Replacing the long-range repulsion in an acyclic C₁₀H₁₂ non-Kekulé diradical by a short-range lower bound

The molecule is C₁₀H₁₂, with the SMILES [CH2]C(=C)C=CC([CH2])=CC=C. Its 10 carbons, numbered in that order, have one π orbital each, and the nine bonds are 1–2–3, 4–5–6–7, 8–9–10, 2–4 and 6–8. The Hamiltonian is H = −t Σ hᵢⱼ + U Σ nᵢ↑nᵢ↓ + Σ Vᵢⱼ(nᵢ − 1)(nⱼ − 1), where hᵢⱼ = Σσ (c†ᵢσ cⱼσ + h.c.) hops along a bond. Here t = 2.4 eV and U = 11.26 eV. The geometry is idealized as flat, with bonds of 1.4 Å and 120° angles; 1–2–4–5, 2–4–5–6, 4–5–6–8, 5–6–8–9 and 6–8–9–10 are trans. The last sum has each pair of atoms once. At r Å apart, Vᵢⱼ is Ohno's form U/√(1 + (Ur/14.4)²) rounded to 0.01 eV, which at the shortest distances gives 7.59 eV at 1.40 Å, 5.25 eV at 2.425 Å and 4.68 eV at 2.80 Å.

E₀ is the lowest energy of this finite Pariser–Parr–Pople model with 10 π electrons. How much of the repulsion can a short-range model keep, while staying below it as an operator?

Bounds are rounded outwards (lower ones down, upper ones up), and the uniform repulsion W is rounded down. Errors come from the printed numbers.

Up to one-body terms the repulsion is ½Σᵢⱼ Vᵢⱼnᵢnⱼ, with Vᵢᵢ = U. Some of its rows are:
atom 1: 11.26, 7.59, 5.25, 5.25, 3.67, 2.87, 2.77, 2.31, 1.95, 1.67
atom 2: 7.59, 11.26, 7.59, 7.59, 5.25, 3.67, 3.28, 2.87, 2.31, 1.95
atom 3: 5.25, 7.59, 11.26, 5.25, 4.68, 3.28, 2.77, 2.77, 2.20, 1.92
atom 4: 5.25, 7.59, 5.25, 11.26, 7.59, 5.25, 4.68, 3.67, 2.87, 2.31
atom 5: 3.67, 5.25, 4.68, 7.59, 11.26, 7.59, 5.25, 5.25, 3.67, 2.87
atom 6: 2.87, 3.67, 3.28, 5.25, 7.59, 11.26, 7.59, 7.59, 5.25, 3.67
atom 7: 2.77, 3.28, 2.77, 4.68, 5.25, 7.59, 11.26, 5.25, 4.68, 3.28
atom 8: 2.31, 2.87, 2.77, 3.67, 5.25, 7.59, 5.25, 11.26, 7.59, 5.25

Put xᵢ = nᵢ − 1, so that Σxᵢ = 0; all eigenvalues below are on such neutral vectors. If V − W is positive semidefinite on them, dropping ½x·(V − W)x can only lower the energy. This is Onsager's argument, and it leaves the repulsion W and a one-body potential. The simpler model's ground state, tried in the full H, also gives an upper bound. A uniform on-site W can be as large as V's least eigenvalue, 1.927 eV, whose charge pattern is (0.11, −0.37, 0.18, 0.38, −0.42, 0.56, −0.26, −0.30, 0.17, −0.04). With W = 1.92 eV, the dropped term's mean in H's numerical ground state is spread over V's eigenvectors as follows.

eigenvalue v | ⟨x²⟩ along it | ½(v − 1.92)⟨x²⟩
1.927 | 0.6801 | 0.002
2.270 | 0.5751 | 0.101
2.837 | 0.5428 | 0.249
3.950 | 0.4835 | 0.491
5.519 | 0.2975 | 0.535
6.015 | 0.2415 | 0.494
6.721 | 0.1910 | 0.458
11.881 | 0.1002 | 0.499
20.330 | 0.0356 | 0.328

A small semidefinite program then chooses, for each of three ranges, a W that is positive semidefinite on neutral vectors and makes that mean nearly least, and V − W ⪰ 0 is checked exactly after rounding. The table has each entry where some W isn't 0.

atom or pair | V | W on-site | W up to one bond | W up to two bonds
1 | 11.26 | 5.68 | 4.59 | 7.69
2 | 11.26 | 0.15 | 5.83 | 7.05
3 | 11.26 | 4.59 | 6.26 | 6.13
4 | 11.26 | 2.27 | 3.53 | 5.83
5 | 11.26 | 2.60 | 2.22 | 5.18
6 | 11.26 | 0.15 | 5.07 | 3.84
7 | 11.26 | 4.37 | 6.78 | 4.74
8 | 11.26 | 3.85 | 3.44 | 6.77
9 | 11.26 | 0.16 | 4.12 | 7.15
10 | 11.26 | 6.09 | 7.24 | 9.69
1–2 | 7.59 | 0 | 2.06 | 3.95
2–3 | 7.59 | 0 | 2.53 | 3.08
2–4 | 7.59 | 0 | 1.64 | 3.16
4–5 | 7.59 | 0 | 0.02 | 1.94
5–6 | 7.59 | 0 | 1.17 | 1.74
6–7 | 7.59 | 0 | 2.48 | 0.75
6–8 | 7.59 | 0 | 1.37 | 1.92
8–9 | 7.59 | 0 | 0.57 | 3.39
9–10 | 7.59 | 0 | 2.30 | 4.96
1–3 | 5.25 | 0 | 0 | 1.39
1–4 | 5.25 | 0 | 0 | 1.65
2–5 | 5.25 | 0 | 0 | 0.63
3–4 | 5.25 | 0 | 0 | 0.80
4–6 | 5.25 | 0 | 0 | 0.15
5–7 | 5.25 | 0 | 0 | −0.04
5–8 | 5.25 | 0 | 0 | 0.82
6–9 | 5.25 | 0 | 0 | 0.06
7–8 | 5.25 | 0 | 0 | 0.13
8–10 | 5.25 | 0 | 0 | 2.45

Each interacting model's energy is certified by Barta's inequality in Lieb's cone of spin-reflection-positive states, in about 0.7 s. The best determinant found, which breaks spin symmetry with |n↑ − n↓| up to 0.71, gives −17.762 eV, which is 1.100 eV above the last row's upper bound. Errors are measured from that bound, as shares of this correlation energy.

W | largest eigenvalue of V − W | dropped term's mean in H's state | Σ⟨nᵢ↑nᵢ↓⟩ in the simpler model | E₀ ≥ | E₀ ≤ | lower bound's error
none (Hartree) | 20.33 | 6.179 | degenerate | −26.706 | – | 713%
uniform on-site | 18.41 | 3.157 | 1.95 | −22.634 | −18.056 | 343%
on-site | 17.71 | 2.164 | 1.77 | −21.382 | −18.392 | 229%
up to one bond | 12.61 | 0.945 | 1.67 | −19.912 | −18.727 | 95%
up to two bonds | 7.30 | 0.429 | 1.61 | −19.319 | −18.830 | 42%
all of V | 0.00 | 0.000 | 1.57 | −18.863 | −18.862 | –

Cutting V off in the fluctuations x, while keeping the one-body potential, isn't safe. Taking U alone or U and the bonds' Vᵢⱼ as W leaves least eigenvalues of −9.33 and −10.16 eV in V − W, and gives energies of about −10.877 and −20.689 eV, the first of which is above E₀.